Which excitation classes a density-matrix bound needs: silanol (H₃SiOH), (8e, 8o)

The model geometry is Cs, with these bond lengths in Å: Si–O 1.66; O–H1 0.96; Si–H2, Si–H3 1.49; Si–H4 1.48. Angles: H4–Si–O 106°, H2–Si–O 112°, H1–O–Si 120°. Dihedrals: H2–Si–O–H1 61°, H4–Si–O–H1 180°. H is the Coulomb Hamiltonian of 8 electrons in the 8 natural orbitals of a ¹A′ CASSCF/cc-pVDZ solution, with 9 inner orbitals (7 a′, 2 a″) kept full. This finite model is defined by its integrals in double precision, and its lower bounds say nothing about the continuum.

Orbitals (Cs labels; main atomic weights):
1 (a′): σ(Si–O, Si–H); Si 3s 43%, O 2p 27%
2 (a′): σ(Si–O); O 2p 42%, Si 3p 21%, H2/H3 1s 13%
3 (a′): σ(Si–H4); H4 1s 38%, Si 3p 37%
4 (a″): σ(Si–H2, Si–H3); H2/H3 1s 61%, Si 3p 35%
5 (a′): σ*(Si–O, Si–H); Si 3s 49%, H2/H3 1s 33%
6 (a′): σ*(Si–H4); Si 3p 52%, H4 1s 31%
7 (a″): σ*(Si–H2, Si–H3); Si 3p 50%, H2/H3 1s 37%, non-valence 11%
8 (a′): σ*(Si–O); Si 3p 45%, H2/H3 1s 8%, non-valence 34%

The determinant Φ with occupations |22220000⟩ lies at −366.1518 hartree. E is H's lowest singlet eigenvalue, in millihartree (mEh) from there, and −E will be called the correlation energy. If operators are sorted by whether each index is filled or empty in Φ, which classes tighten the lower bound?

Energy bounds are rounded outwards (lower ones down, upper ones up). The gaps and percentages that follow come from the printed numbers.

⟨H⟩ is linear in the one- and two-electron density matrices (the moments), so its minimum under conditions that every state obeys is a lower bound, here certified in interval arithmetic. The minimizing moments are called the optimum. With annihilators a, occupations n = a†a and their total N, ⟨B†B⟩ ≥ 0 for any linear combination B of monomials aa (D), a†a† (Q) or a†a (G). For aaa (T1) or a†aa (T2), the three-electron terms cancel in ⟨B†B + BB†⟩ ≥ 0. The moments are spin-invariant, and obey the sum rules ⟨X(N − 8)⟩ = ⟨XS_z⟩ = 0 for X = 1 or a†a.

Full CI (924 ¹A′ functions) gives a state Ψ with the leading weights |22220000⟩ 0.965, |22111010⟩ 0.0027, |22020200⟩ 0.0026, |22202000⟩ 0.0025, |22200020⟩ 0.0024, |12211010⟩ 0.0022 and occupations 1.988, 1.983, 1.979, 1.979, 0.028, 0.016, 0.015, 0.013. Ψ proves E ≤ −57.4332 and is numerically exact, so a lower bound's gap to that is its own slack. DQG gives E ≥ −63.04 in 0.5 s, a gap of 5.6068 mEh, or 9.8% of the correlation energy.

Write o for an annihilator on the filled orbitals 1, 2, 3 and 4, and v for one on the empty 5, 6, 7 and 8. The column Φ has ⟨B†B⟩, or ⟨B†B + BB†⟩, in Φ for a monomial B on distinct spin orbitals. Moments are uncertified. Barring one class of monomials from the B of DQG gives:
class | monomials | Φ | E ≥ without it | factor on the gap
oo (D) | C(8,2) = 28 | 1 | −64.64 | ×1.29
ov (D) | 8×8 = 64 | 0 | −63.93 | ×1.16
vv (D) | C(8,2) = 28 | 0 | −64.93 | ×1.34
o†o† (Q) | C(8,2) = 28 | 0 | −64.62 | ×1.28
o†v† (Q) | 8×8 = 64 | 0 | −63.52 | ×1.09
v†v† (Q) | C(8,2) = 28 | 1 | −64.57 | ×1.27
o†o (G) | 8×8 = 64 | 0 | −66.11 | ×1.55
o†v (G) | 8×8 = 64 | 0 | −92.8 | ×6.31
v†o (G) | 8×8 = 64 | 1 | −92.7 | ×6.29
v†v (G) | 8×8 = 64 | 0 | −67.02 | ×1.71

Without vv, the optimum violates D, for example on orbitals 3 [σ(Si–H4)], 4 [σ(Si–H2, Si–H3)] and 5 [σ*(Si–O, Si–H)]. Take B₁ = a₄↓a₄↑, B₂ = a₃↓a₃↑ and B₃ = a₅↓a₅↑.
rounded mean of | Ψ | optimum
B₁†B₁ = n₄↑n₄↓ | 0.9852 | 0.9863
B₂†B₂ = n₃↑n₃↓ | 0.9849 | 0.9856
B₃†B₃ = n₅↑n₅↓ | 0.0060 | 0.0045
B₁†B₂ = a†₄↑a†₄↓a₃↓a₃↑ | 0.0027 | 0.0039
B₁†B₃ = a†₄↑a†₄↓a₅↓a₅↑ | −0.0496 | −0.0638
B₂†B₃ = a†₃↑a†₃↓a₅↓a₅↑ | −0.0405 | −0.0567
For B = B₁ + B₂ + 12B₃, the last column gives ⟨B†B⟩ = 0.9863 + 0.9856 + 144×0.0045 + 2×0.0039 − 24×0.0638 − 24×0.0567 = −0.2643, against 0.6771 in Ψ.

Without o†o†, the optimum violates Q, for example on orbitals 2 [σ(Si–O)], 4 [σ(Si–H2, Si–H3)] and 7 [σ*(Si–H2, Si–H3)]. Take B₁ = a†₇↑a†₇↓, B₂ = a†₄↑a†₄↓ and B₃ = a†₂↑a†₂↓.
rounded mean of | Ψ | optimum
B₁†B₁ = (1−n₇↑)(1−n₇↓) = 1 − n₇↑ − n₇↓ + n₇↑n₇↓ | 0.9883 | 0.9877
B₂†B₂ = (1−n₄↑)(1−n₄↓) = 1 − n₄↑ − n₄↓ + n₄↑n₄↓ | 0.0065 | 0.0060
B₃†B₃ = (1−n₂↑)(1−n₂↓) = 1 − n₂↑ − n₂↓ + n₂↑n₂↓ | 0.0042 | 0.0044
B₁†B₂ = a₇↓a₇↑a†₄↑a†₄↓ = a†₄↑a†₄↓a₇↓a₇↑ | −0.0492 | −0.0582
B₁†B₃ = a₇↓a₇↑a†₂↑a†₂↓ = a†₂↑a†₂↓a₇↓a₇↑ | −0.0082 | −0.0159
B₂†B₃ = a₄↓a₄↑a†₂↑a†₂↓ = a†₂↑a†₂↓a₄↓a₄↑ | 0.0016 | −0.0035
For B = B₁ + 11B₂ + 9B₃, the last column gives ⟨B†B⟩ = 0.9877 + 121×0.0060 + 81×0.0044 − 22×0.0582 − 18×0.0159 − 198×0.0035 = −0.1895, against 1.2018 in Ψ.

Without o†v, the optimum violates G, for example on orbitals 3 [σ(Si–H4)], 4 [σ(Si–H2, Si–H3)], 6 [σ*(Si–H4)] and 7 [σ*(Si–H2, Si–H3)]. Take B₁ = a†₆↑a₃↑, B₂ = a†₇↓a₄↓ and B₃ = a†₄↑a₇↑.
rounded mean of | Ψ | optimum
B₁†B₁ = n₃↑(1−n₆↑) = n₃↑ − n₃↑n₆↑ | 0.986 | 0.986
B₂†B₂ = n₄↓(1−n₇↓) = n₄↓ − n₄↓n₇↓ | 0.987 | 0.986
B₃†B₃ = (1−n₄↑)n₇↑ = n₇↑ − n₄↑n₇↑ | 0.005 | 0.014
B₁†B₂ = a†₃↑a₆↑a†₇↓a₄↓ = −a†₃↑a†₇↓a₆↑a₄↓ | 0.000 | 0.000
B₁†B₃ = a†₃↑a₆↑a†₄↑a₇↑ = a†₃↑a†₄↑a₇↑a₆↑ | 0.002 | 0.107
B₂†B₃ = a†₄↓a₇↓a†₄↑a₇↑ = a†₄↑a†₄↓a₇↓a₇↑ | −0.049 | −0.104
For B = B₁ − B₂ − 7B₃, the last column gives ⟨B†B⟩ = 0.986 + 0.986 + 49×0.014 − 2×0.000 − 14×0.107 − 14×0.104 = −0.296, against 1.504 in Ψ.

Now add one three-index class to DQG. An eigenvalue is the least value of a condition's mean square over B with coefficients of norm 1, here at the DQG optimum (– if above −10⁻⁵).
class | monomials | Φ | eigenvalue | E ≥ | gap closed
ooo (T1) | C(8,3) = 56 | 1 | – | −63.04 | 0%
oov (T1) | C(8,2)×8 = 224 | 0 | −0.0029 | −61.07 | 35%
ovv (T1) | 8×C(8,2) = 224 | 0 | −0.0025 | −61.00 | 36%
vvv (T1) | C(8,3) = 56 | 1 | – | −63.04 | 0%
o†oo (T2) | 8×C(8,2) = 224 | 0 | −0.0016 | −62.85 | 3.4%
o†ov (T2) | 8×8×8 = 512 | 0 | −0.0031 | −60.91 | 38%
o†vv (T2) | 8×C(8,2) = 224 | 1 | – | −63.04 | 0%
v†oo (T2) | 8×C(8,2) = 224 | 1 | – | −63.04 | 0%
v†ov (T2) | 8×8×8 = 512 | 0 | −0.0022 | −60.81 | 40%
v†vv (T2) | 8×C(8,2) = 224 | 0 | −0.00083 | −62.96 | 1.4%

Within v†ov, the DQG optimum violates T2, for example on orbitals 1 [σ(Si–O, Si–H)], 4 [σ(Si–H2, Si–H3)], 5 [σ*(Si–O, Si–H)] and 7 [σ*(Si–H2, Si–H3)]. Take B₁ = a†₇↓a₅↑a₁↑, B₂ = a†₇↓a₇↑a₄↑ and B₃ = a†₅↓a₇↑a₁↑ (braces are anticommutators).
rounded mean of | Ψ | DQG
{B₁†, B₁} = n₁↑n₅↑(1−n₇↓) + (1−n₁↑)(1−n₅↑)n₇↓ = n₇↓ + n₁↑n₅↑ − n₁↑n₇↓ − n₅↑n₇↓ | 0.00885 | 0.00868
{B₂†, B₂} = n₄↑n₇↑(1−n₇↓) + (1−n₄↑)(1−n₇↑)n₇↓ | 0.00387 | 0.00229
{B₃†, B₃} = n₁↑(1−n₅↓)n₇↑ + (1−n₁↑)n₅↓(1−n₇↑) | 0.00536 | 0.00161
{B₁†, B₂} = [(1−n₇↓) + n₇↓]a†₁↑a†₅↑a₇↑a₄↑ = a†₁↑a†₅↑a₇↑a₄↑ | −0.00188 | −0.00134
{B₁†, B₃} = −[n₁↑ + (1−n₁↑)]a†₅↑a†₅↓a₇↓a₇↑ = −a†₅↑a†₅↓a₇↓a₇↑ | −0.00385 | −0.00370
{B₂†, B₃} = −[n₇↑ + (1−n₇↑)]a†₄↑a†₅↓a₇↓a₁↑ = −a†₄↑a†₅↓a₇↓a₁↑ | 0.00220 | 0.00182
For B = B₁ − B₂ + 2B₃, the last column gives ⟨B†B + BB†⟩ = 0.00868 + 0.00229 + 4×0.00161 + 2×0.00134 − 4×0.00370 − 4×0.00182 = −0.00199, against 0.01372 in Ψ. Alone, this 3×3 block gains next to nothing.

Two classes in the same B also bring their cross terms. The best six of the 21 pairs within T1 or T2:
pair | their separate shares | E ≥ | gap closed
o†vv with v†ov | 0% and 40% | −58.711 | 77%
ooo with ovv | 0% and 36% | −59.053 | 71%
o†ov with v†oo | 38% and 0% | −59.082 | 71%
oov with vvv | 35% and 0% | −59.229 | 68%
o†ov with v†ov | 38% and 40% | −60.25 | 50%
o†oo with v†ov | 3.4% and 40% | −60.33 | 48%

Across o†vv and v†ov, the DQG optimum violates T2, for example on orbitals 1 [σ(Si–O, Si–H)], 2 [σ(Si–O)], 5 [σ*(Si–O, Si–H)], 7 [σ*(Si–H2, Si–H3)] and 8 [σ*(Si–O)]. Take B₁ = a†₂↓a₈↑a₇↑, B₂ = a†₇↓a₅↑a₁↑ and B₃ = a†₅↓a₇↑a₁↑, with {B₁†, B₂} = 0.
rounded mean of | Ψ | DQG
{B₁†, B₁} = (1−n₂↓)n₇↑n₈↑ + n₂↓(1−n₇↑)(1−n₈↑) = n₂↓ − n₂↓n₇↑ − n₂↓n₈↑ + n₇↑n₈↑ | 0.98178 | 0.98443
{B₂†, B₂} = n₁↑n₅↑(1−n₇↓) + (1−n₁↑)(1−n₅↑)n₇↓ | 0.00885 | 0.00868
{B₃†, B₃} = n₁↑(1−n₅↓)n₇↑ + (1−n₁↑)n₅↓(1−n₇↑) | 0.00536 | 0.00161
{B₁†, B₃} = −[n₇↑ + (1−n₇↑)]a†₅↓a†₈↑a₂↓a₁↑ = −a†₅↓a†₈↑a₂↓a₁↑ | −0.01903 | −0.02552
{B₂†, B₃} = −[n₁↑ + (1−n₁↑)]a†₅↑a†₅↓a₇↓a₇↑ = −a†₅↑a†₅↓a₇↓a₇↑ | −0.00385 | −0.00370
For B = B₁ + 10B₂ + 24B₃, the last column gives ⟨B†B + BB†⟩ = 0.98443 + 100×0.00868 + 576×0.00161 − 48×0.02552 − 480×0.00370 = −0.22117, against 2.19270 in Ψ. Alone, this 3×3 block gains next to nothing.

Across ooo and ovv, the DQG optimum violates T1, for example on orbitals 1 [σ(Si–O, Si–H)], 4 [σ(Si–H2, Si–H3)], 5 [σ*(Si–O, Si–H)] and 7 [σ*(Si–H2, Si–H3)]. Take B₁ = a₄↑a₁↓a₁↑, B₂ = a₅↓a₅↑a₄↑ and B₃ = a₇↓a₇↑a₄↑.
rounded mean of | Ψ | DQG
{B₁†, B₁} = n₁↑n₁↓n₄↑ + (1−n₁↑)(1−n₁↓)(1−n₄↑) = 1 − n₁↑ − n₁↓ − n₄↑ + n₁↑n₁↓ + n₁↑n₄↑ + n₁↓n₄↑ | 0.9804 | 0.9874
{B₂†, B₂} = n₄↑n₅↑n₅↓ + (1−n₄↑)(1−n₅↑)(1−n₅↓) | 0.0068 | 0.0045
{B₃†, B₃} = n₄↑n₇↑n₇↓ + (1−n₄↑)(1−n₇↑)(1−n₇↓) | 0.0048 | 0.0033
{B₁†, B₂} = [n₄↑ + (1−n₄↑)]a†₁↑a†₁↓a₅↓a₅↑ = a†₁↑a†₁↓a₅↓a₅↑ | −0.0253 | 0.0003
{B₁†, B₃} = [n₄↑ + (1−n₄↑)]a†₁↑a†₁↓a₇↓a₇↑ = a†₁↑a†₁↓a₇↓a₇↑ | −0.0138 | −0.0434
{B₂†, B₃} = [n₄↑ + (1−n₄↑)]a†₅↑a†₅↓a₇↓a₇↑ = a†₅↑a†₅↓a₇↓a₇↑ | 0.0039 | 0.0037
For B = B₁ − 10B₂ + 15B₃, the last column gives ⟨B†B + BB†⟩ = 0.9874 + 100×0.0045 + 225×0.0033 − 20×0.0003 − 30×0.0434 − 300×0.0037 = −0.2381, against 1.6624 in Ψ. Alone, this 3×3 block gives E ≥ −63.00, closing 0.7% of the gap.

From the best pair, classes are added according to the eigenvalue that they expose at the last optimum.
added | eigenvalue | spin-adapted operators | E ≥ | gap over −E | DQG gap closed | seconds
o†vv, v†ov | −0.0050 | 280 | −58.711 | 2.2% | 77% | 0.6
o†oo | −0.00094 | 368 | −58.111 | 1.2% | 88% | 1.2
o†ov | −0.00052 | 560 | −57.723 | 0.50% | 95% | 2.5
v†vv | −0.00006 | 648 | −57.5688 | 0.24% | 98% | 4.2
v†oo | −0.00003 | 736 | −57.4571 | 0.042% | 99.6% | 4.7
ooo, oov, ovv, vvv | not calculated | 960 | −57.4571 | 0.042% | 99.6% | 5.2

With 29% of the operators, o†vv and v†ov bring 78% of what all of T1 and T2 bring.